Rydberg blockade on a gyroelongated triangular bicupola, at detuning Δ = 1.5

Among 18 atoms, the blockaded pairs are the path 1–2–…–12, 1–6, 1–7, 1–8, 1–13, 2–8, 2–9, 2–13, 3–9, 3–10, 3–14, 4–10, 4–11, 4–14, 5–11, 5–12, 5–15, 6–12, 6–15, 7–12, 7–16, 8–16, 9–17, 10–17, 11–18, 12–18, 13–14, 13–15, 14–15, 16–17, 16–18, 17–18. No such pair may be doubly excited. In units of half the Rabi frequency, H = −Σ σˣᵢ − Δk on the allowed configurations, where k counts excited atoms and Δ = 1.5. Bound the lowest energy E₀.

Bounds, including those on Hψ/ψ, ⟨k⟩ and the cliques' levels, are rounded outwards (lower ones down, upper ones up). Widths come from the printed bounds.

Keeping the blockade only inside the cliques {1,6,7}, {2,8,9}, {3,4,10}, {5,11,12}, {13,14,15}, {16,17,18} enlarges the space, which can only lower the energy. Each clique is then a superatom whose drive grows as √size, with lowest level −(1.5 + √(2.25 + 4×3))/2 > −2.638, so E₀ ≥ −6×2.638 = −15.828.

Off-diagonal elements are ≤ 0, so E₀ ≥ min Hψ/ψ for any ψ > 0 (Barta). The N(k) configurations with k excitations leave at most F(k) atoms free to be excited. Take ψ = 0.88ᵏ. Then Hψ/ψ (last column) is lowest for an excited set that leaves the most free:
k | N | such a set | its free atoms | F | −k/0.88 − 1.5k − 0.88F ≥
0 | 1 | {} | {1…18} | 18 | −15.84
1 | 18 | {13} | {3…12,16,17,18} | 13 | −14.08
2 | 111 | {1,15} | {3,4,9,10,11,12,16,17,18} | 9 | −13.2
3 | 280 | {1,9,16} | {4,5,11,12,14,15} | 6 | −13.19
4 | 273 | {1,12,15,16} | {3,4,9,10} | 4 | −14.07
5 | 78 | {1,4,9,12,15} | {16} | 1 | −14.07
6 | 3 | {1,4,9,12,15,16} | {} | 0 | −15.82
So this ψ gives E₀ ≥ −15.84. From above, ψ = 0.9ᵏ weights the rows by N×0.81ᵏ ≈ 1, 14.6, 72.8, 149, 118, 27.2, 0.847. The unrounded weights give ⟨k⟩ ≥ 3.181, so E₀ ≤ −(1.5 + 2/0.9)⟨k⟩ ≤ −11.84.

Now let ψ be any function of k. Barta gives E₀ ≥ −13.84 if every ratio r(k) = ψ(k+1)/ψ(k) has F(k)r(k) ≤ 13.84 − 1.5k − k/r(k−1). Rounding each down:
  r(0) = 13.84/18 → 0.768
  r(1) = (13.84 − 1.5 − 1/0.768)/13 → 0.849
  r(2) = (13.84 − 3 − 2/0.849)/9 → 0.942
  r(3) = (13.84 − 4.5 − 3/0.942)/6 → 1.025
  r(4) = (13.84 − 6 − 4/1.025)/4 → 0.984
  r(5) = (13.84 − 7.5 − 5/0.984)/1 → 1.258
and finally 13.84 − 9 − 6/1.258 ≈ 0.071 ≥ 0. This is a tridiagonal eigenproblem with squared off-diagonals (k+1)F(k) = 18, 26, 27, 24, 20, 6. Rayleigh's upper bound replaces F(k) by its mean (k+1)N(k+1)/N(k), giving 18, 2²×111/18 ≈ 24.7, 3²×280/111 ≈ 22.7, 4²×273/280 ≈ 15.6, 5²×78/273 ≈ 7.14, 6²×3/78 ≈ 1.38.

Barta's and Rayleigh's bounds, each optimized separately, with parameters counted after symmetry and widths relative to the 3.3231 that driving provably gains below −9:
  ψ(k), from the two tridiagonal eigenvalues (6 parameters): [−13.8327, −11.9407], 57%
  a factor per excited atom (3 parameters): [−15.8248, −11.8550], 119%
  × a function of k (8 parameters): [−13.7625, −11.9497], 55%
  × a factor per free atom (11 parameters): [−12.8836, −12.1595], 22%
  × second-neighbour pair factors (22 parameters): [−12.6447, −12.2730], 11%
  eigenvector (all 764 configurations): [−12.3232, −12.3231]

Eigenvectors also give E₀ ≥ −11.3941 at Δ = 1.25 and −13.3975 at 1.75. By concavity in Δ, the ground state's ⟨k⟩ lies between 4(12.3231 − 11.3941) = 3.716 and 4(13.3975 − 12.3231) = 4.2976.